The best shape of cluster for the Hubbard model on the frustrated diamond chain at n = 1

Spin-½ electrons move on an infinite one-dimensional lattice with sites A, B and C in each cell. Each cell's bonds, with the far end's cell offset in brackets, are of two types:
  α (sides): A–B, A–C, B–A(1), C–A(1), with t = 1
  β (short diagonals): B–C, with t = −0.5
Coordination numbers are 4 for A, and 3 for B and C.

  H = −Σ_bonds t T_ij + Σ_sites U d_i,

with T_ij = Σ_σ (c†_iσ c_jσ + h.c.), n_i = n_i↑ + n_i↓ and d_i = n_i↑ n_i↓. Here U = 12. There is n = 1 electron per site, and e is the ground-state energy per site.

Which of these clusters of six sites gives the highest lower bound on e? Sites are named by position, so B1 is site B of cell 1.
  (a) B0 C0 A1 B1 A2 B2
  (b) A0 B0 C0 A1 B1 A2
  (c) B0 A1 B1 C1 A2 B2
  (d) A0 B0 C0 A1 B1 C1

Bounds are rounded outwards (lower ones down, upper ones up). Gaps come from the printed numbers.

Averaging a ground state over the lattice's symmetries keeps its energy and gives equivalent terms equal means. The equivalent sites are B ~ C. So if a cluster operator h has the same total coefficient, for each type of term, as one cell of H − μ Σ n_i, then 3e − 3μ = ⟨h⟩, which is at least the lowest level λ of h over all sectors of particle number and Sᶻ. Each bound has its own best μ, and a cluster's means refer to a mixture of the lowest states of h with the right density. A cell has four α bonds and one β bond, so with the sites numbered as listed, equal weights are:
cluster | bonds | shape | weight of a bond (α, β) | of a site (A, B)
(a) | α 13 23 34 45 56, β 12 | triangle, three dangling sites | 4/5, 1 | 1/2, 1/2
(b) | α 12 13 24 34 45 56, β 23 | two triangles, two dangling sites | 2/3, 1 | 1/3, 2/3
(c) | α 12 23 24 35 45 56, β 34 | two triangles, two dangling sites | 2/3, 1 | 1/2, 1/2
(d) | α 12 13 24 34 45 46, β 23 56 | three triangles | 2/3, 1/2 | 1/2, 1/2

Upper bounds come from trial states. Uncorrelated sites, filled at random so as to minimize just the on-site terms, have energy 0. A Hartree–Fock state (local spins up to 0.49, a net spin of 0.17 per site) gives e ≤ −0.2179. Matrix-product states of bond dimension 16 and 40 give e ≤ −0.2607 and −0.2609, the last with Sᶻ = 1/2 per cell. A gap is the distance from a lower bound to −0.2609, relative to the energy 0.2609 gained over the uncorrelated sites.

Each bound is at its best μ. N lists the particle numbers in one optimal mixture, with uncertified probabilities.
cluster | equal weights | optimized weights | gap | N | seconds
(a) | −0.4590 | −0.3757 | 44% | 6 (0.99), others (0.01) | 0.7
(b) | −0.3965 | −0.3291 | 26% | 5 (0.025), 6 (0.943), 7 (0.032) | 0.8
(c) | −0.3658 | −0.3221 | 23% | 5 (0.007), 6 (0.986), 7 (0.007) | 0.4
(d) | −0.3615 | −0.2878 | 10% | 5 (0.01), 6 (0.98), 7 (0.01) | 0.5

Cluster (d) is best either way. Here a cluster with more bonds always gives the better optimized bound. Reweighting helps (a) most, by 0.0833.

The weights of (a), at μ = 6.04, round to
  h = −1.84(T_13 + T_23)/2 − 1.43 T_34 − 0.71 T_45 − 0.02 T_56 + 0.5 T_12 + 12.08 d_3 − 0.08 d_5 + 7.37(d_1 + d_2)/2 + 16.48 d_4 + 0.15 d_6 − 6.08 n_3 + 0.04 n_5 − 3.91(n_1 + n_2)/2 − 8.1 n_4 − 0.07 n_6.
With 0, 1, 2, … electrons the lowest levels are about 0.00, −8.93, −15.14, −17.57, −19.17, −19.246, −19.250, −19.254, −19.17, −18.06, −15.64, −9.38, −0.24. The proved minimum gives e ≥ [−19.2542 + 6.04 × 3]/3 ≥ −0.3781. A separate certificate, not shown, has less rounded coefficients, and its own minimum over all particle numbers gives −0.3757.

The weights of (c), at μ = 6.33, round to
  h = −0.69(T_12 + T_56)/2 − 3.31(T_23 + T_24 + T_35 + T_45)/4 + 0.5 T_34 + 12(d_2 + d_5)/2 − 0.07(d_1 + d_6)/2 + 24.07(d_3 + d_4)/2 − 6.33(n_2 + n_5)/2 + 0.04(n_1 + n_6)/2 − 12.7(n_3 + n_4)/2.
The levels are about 0.00, −6.85, −13.49, −17.07, −19.949, −19.957, −19.956, −19.954, −19.946, −17.33, −14.58, −8.85, −1.98. The proved minimum gives e ≥ [−19.9566 + 6.33 × 3]/3 = −0.3222. A separate certificate with less rounded coefficients gives −0.3221.

For (d), at μ = 6.25, h is the sum over rows of the coefficient times the average of the operators.
operators | equal share | mean at equal shares (uncertified) | optimized coefficient, rounded
T_ij on α bonds, total −4:
  T_12, T_13 | 1/3 | 0.57 | −0.88
  T_24, T_34 | 1/3 | 0.42 | −1.98
  T_45, T_46 | 1/3 | 0.53 | −1.14
T_ij on β bonds, total 0.5:
  T_23 | 1/2 | −0.01 | 0.38
  T_56 | 1/2 | −0.004 | 0.12
d_i on A, total 12:
  d_1 | 1/2 | 0.03 | −0.23
  d_4 | 1/2 | 0.05 | 12.23
d_i on B and C, total 24:
  d_2, d_3 | 1/2 | 0.02 | 21.92
  d_5, d_6 | 1/2 | 0.01 | 2.08
n_i on A, total −6.25:
  n_1 | 1/2 | 1.00 | 0.11
  n_4 | 1/2 | 1.01 | −6.36
n_i on B and C, total −12.5:
  n_2, n_3 | 1/2 | 1.00 | −11.29
  n_5, n_6 | 1/2 | 1.00 | −1.21
The levels are about 0.00, −7.40, −13.42, −18.33, −19.06, −19.611, −19.613, −19.616, −19.33, −18.68, −14.61, −8.76, −1.50. The proved minimum gives e ≥ [−19.6162 + 6.25 × 3]/3 ≥ −0.2888. A separate certificate with less rounded coefficients gives −0.2878. Equal weights let ⟨T_12⟩ exceed ⟨T_24⟩ by 0.15, and the optimum brings both to about 0.42.

The gap 0.0269 of (d) splits among the terms of H by the difference of their uncertified means:
term | coefficient per site | mean in the bound | in the best trial state | part of the gap
T_ij on α bonds | −4/3 | 0.4232 | 0.3748 | 0.065
T_ij on β bonds | 1/6 | −0.0051 | −0.0044 | 0.0001
d_i on A | 4 | 0.0368 | 0.0315 | −0.021
d_i on B and C | 8 | 0.0163 | 0.0142 | −0.017

Two shapes can share H, each adding its own λ. Pairing (d) with (a), (b) or (c) gains nothing at this precision.

Result: −0.2878 ≤ e ≤ −0.2609, a gap of 10%. The lower bound comes from the separate certificate for cluster (d). The best mean-field energy found, −0.2179, is too high by 0.0430 to 0.0699.

With U tripled, the optimized bounds become (a) −0.1276, (b) −0.1151, (c) −0.1133 and (d) −0.0968, so the lead is unchanged.